Three quarks of masses 3/2, 2 and 3 with a Coulomb strength of 0.1

In the 3D continuum (ħ = 1), with no exchange symmetry imposed, H = p₁²/3 + p₂²/4 + p₃²/6 + Σ (rᵢⱼ − 1/(10rᵢⱼ)). Bound the lowest energy E at zero total momentum.

Final and intermediate bounds are rounded outwards (lower ones down, upper ones up), with their coefficients rounded in the safe direction. Gaps come from the printed numbers.

1. Sharing the kinetic energy. Each of these momenta is conjugate to its pair's separation, and is squared using p₁ + p₂ + p₃ = 0:
k₁₂ = 0.55p₁ − 0.45p₂, k₁₂² = 0.55p₁² + 0.45p₂² − 0.2475p₃²
k₁₃ = 0.6p₁ − 0.4p₃, k₁₃² = 0.6p₁² − 0.24p₂² + 0.4p₃²
k₂₃ = p₂/2 − p₃/2, k₂₃² = −p₁²/4 + p₂²/2 + p₃²/2
The kinetic energy is at least 0.401k₁₂² + 0.307k₁₃² + 0.286k₂₃², term by term:
p₁²: 0.55·0.401 + 0.6·0.307 − (1/4)·0.286 ≤ 1/3
p₂²: 0.45·0.401 − 0.24·0.307 + (1/2)·0.286 ≤ 1/4
p₃²: −0.2475·0.401 + 0.4·0.307 + (1/2)·0.286 ≤ 1/6

2. The pairs. H is at least the sum of three pair Hamiltonians, each its ak² plus its potential. If φu > 0 and Q = r(h − ε)(φu)/φ ≥ 0, then h ≥ ε, by Barta's inequality. The polynomial u is the series solution of Q = 0, cut off and rounded down.
As 0.401 ≥ 1/2.50, pair 12 is at least h/2.50, with h = −∇² − 0.25/r + 2.50r.
ε = 3.90, φ = exp(−2.7r): Q = −ru″ − (2 − 5.4r)u′ + (5.15 − 11.19r + 2.5r²)u.
Then u = 1 + 2.57r + 2.65r² + 1.33r³ gives Q ≥ 0.01 + 0.0235r + 0.0492r² + 5.167r³ − 8.258r⁴ + 3.325r⁵ ≥ 0, as 8.258² ≤ 4·5.167·3.325.
As 0.307 ≥ 1/3.26, pair 13 is at least h/3.26, with h = −∇² − 0.326/r + 3.26r.
ε = 4.58, φ = exp(−3r): Q = −ru″ − (2 − 6r)u′ + (5.674 − 13.58r + 3.26r²)u.
Then u = 1 + 2.83r + 3.24r² + 1.84r³ gives Q ≥ 0.014 + 0.01742r + 0.01236r² + 8.786r³ − 14.43r⁴ + 5.998r⁵ ≥ 0, as 14.43² ≤ 4·8.786·5.998.
As 0.286 ≥ 1/3.50, pair 23 is at least h/3.50, with h = −∇² − 0.35/r + 3.50r.
ε = 4.78, φ = exp(−3r): Q = −ru″ − (2 − 6r)u′ + (5.65 − 13.78r + 3.5r²)u.
Then u = 1 + 2.82r + 3.17r² + 1.71r³ gives Q ≥ 0.01 + 0.053r + 0.0709r² + 6.628r³ − 12.47r⁴ + 5.985r⁵ ≥ 0, as 12.47² ≤ 4·6.628·5.985.
So E ≥ 3.90/2.50 + 4.58/3.26 + 4.78/3.50 ≥ 4.330.

3. A Gaussian. Take ψ = exp(−(3r₁₂² + 4r₁₃² + 5r₂₃²)/2), and read its coefficients as conductances, with Laplacian
L = [7, −3, −4; −3, 8, −5; −4, −5, 9].
With node 3 grounded, its inverse is [8, 3; 3, 7]/47.
The resistances Rᵢⱼ are 9 (12), 8 (13) and 7 (23), over 47. Each component of rᵢⱼ has the variance Rᵢⱼ/2, so ⟨r⟩ = 2√(R/π) and ⟨1/r⟩ = 2/√(πR), while ⟨pᵢ²⟩ = 3Lᵢᵢ/2. The kinetic energy is (3/4)(7/(3/2) + 8/2 + 9/3) = 35/4, Σ⟨1/r⟩ = 2√(47/π)·(1/√9 + 1/√8 + 1/√7) ≥ 8.2374, and Σ⟨r⟩ = 2(√9 + √8 + √7)/√(47π) ≤ 1.3948.

4. The upper bound. Stretching that state by t gives ⟨H⟩ ≤ 35/(4t²) + 1.3948t − 0.82374/t. At t = 2.24, E ≤ 4.501.

Result: 4.330 ≤ E ≤ 4.501. The gap is 9.8% of the trial state's kinetic energy, (35/4)/2.24² ≈ 1.74. Exact pair levels, which guided each ε, would give 4.467, and a basis of Gaussians gives 4.481 (both uncertified).

Second case. With no exchange symmetry imposed, H = p₁²/3 + p₂²/4 + p₃²/6 + Σ (rᵢⱼ − 1/(4rᵢⱼ)).

1. Sharing the kinetic energy.
k₁₂ = 0.55p₁ − 0.45p₂, k₁₂² = 0.55p₁² + 0.45p₂² − 0.2475p₃²
k₁₃ = 0.6p₁ − 0.4p₃, k₁₃² = 0.6p₁² − 0.24p₂² + 0.4p₃²
k₂₃ = 0.6p₂ − 0.4p₃, k₂₃² = −0.24p₁² + 0.6p₂² + 0.4p₃²
The kinetic energy is at least 0.354k₁₂² + 0.346k₁₃² + 0.289k₂₃², term by term:
p₁²: 0.55·0.354 + 0.6·0.346 − 0.24·0.289 ≤ 1/3
p₂²: 0.45·0.354 − 0.24·0.346 + 0.6·0.289 ≤ 1/4
p₃²: −0.2475·0.354 + 0.4·0.346 + 0.4·0.289 ≤ 1/6

2. The pairs.
As 0.354 ≥ 1/2.83, pair 12 is at least h/2.83, with h = −∇² − 0.7075/r + 2.83r.
ε = 3.69, φ = exp(−2.9r): Q = −ru″ − (2 − 5.8r)u′ + (5.0925 − 12.1r + 2.83r²)u.
Then u = 1 + 2.546r + 2.605r² + 1.292r³ gives Q ≥ 0.0005 + 0.002305r + 0.0033625r² + 4.7449r³ − 8.2611r⁴ + 3.6563r⁵ ≥ 0, as 8.2611² ≤ 4·4.7449·3.6563.
As 0.346 ≥ 1/2.90, pair 13 is at least h/2.90, with h = −∇² − 0.725/r + 2.90r.
ε = 3.74, φ = exp(−2.9r): Q = −ru″ − (2 − 5.8r)u′ + (5.075 − 12.15r + 2.9r²)u.
Then u = 1 + 2.537r + 2.573r² + 1.248r³ gives Q ≥ 0.001 + 0.001875r + 0.004225r² + 4.1441r³ − 7.7015r⁴ + 3.6192r⁵ ≥ 0, as 7.7015² ≤ 4·4.1441·3.6192.
As 0.289 ≥ 1/3.47, pair 23 is at least h/3.47, with h = −∇² − 0.8675/r + 3.47r.
ε = 4.07, φ = exp(−3.1r): Q = −ru″ − (2 − 6.2r)u′ + (5.3325 − 13.68r + 3.47r²)u.
Then u = 1 + 2.666r + 2.844r² + 1.452r³ gives Q ≥ 0.0005 + 0.001645r + 0.00635r² + 5.0950r³ − 9.9947r⁴ + 5.0384r⁵ ≥ 0, as 9.9947² ≤ 4·5.0950·5.0384.
So E ≥ 3.69/2.83 + 3.74/2.90 + 4.07/3.47 ≥ 3.766.

3. A Gaussian. As in the last case.

4. The upper bound. Stretching that state by t gives ⟨H⟩ ≤ 35/(4t²) + 1.3948t − 2.0593/t. At t = 2.1, E ≤ 3.933.

Result: 3.766 ≤ E ≤ 3.933. The gap is 8.4% of the trial state's kinetic energy, (35/4)/2.1² ≈ 1.98. Exact pair levels would give 3.871, and a basis of Gaussians gives 3.896 (both uncertified).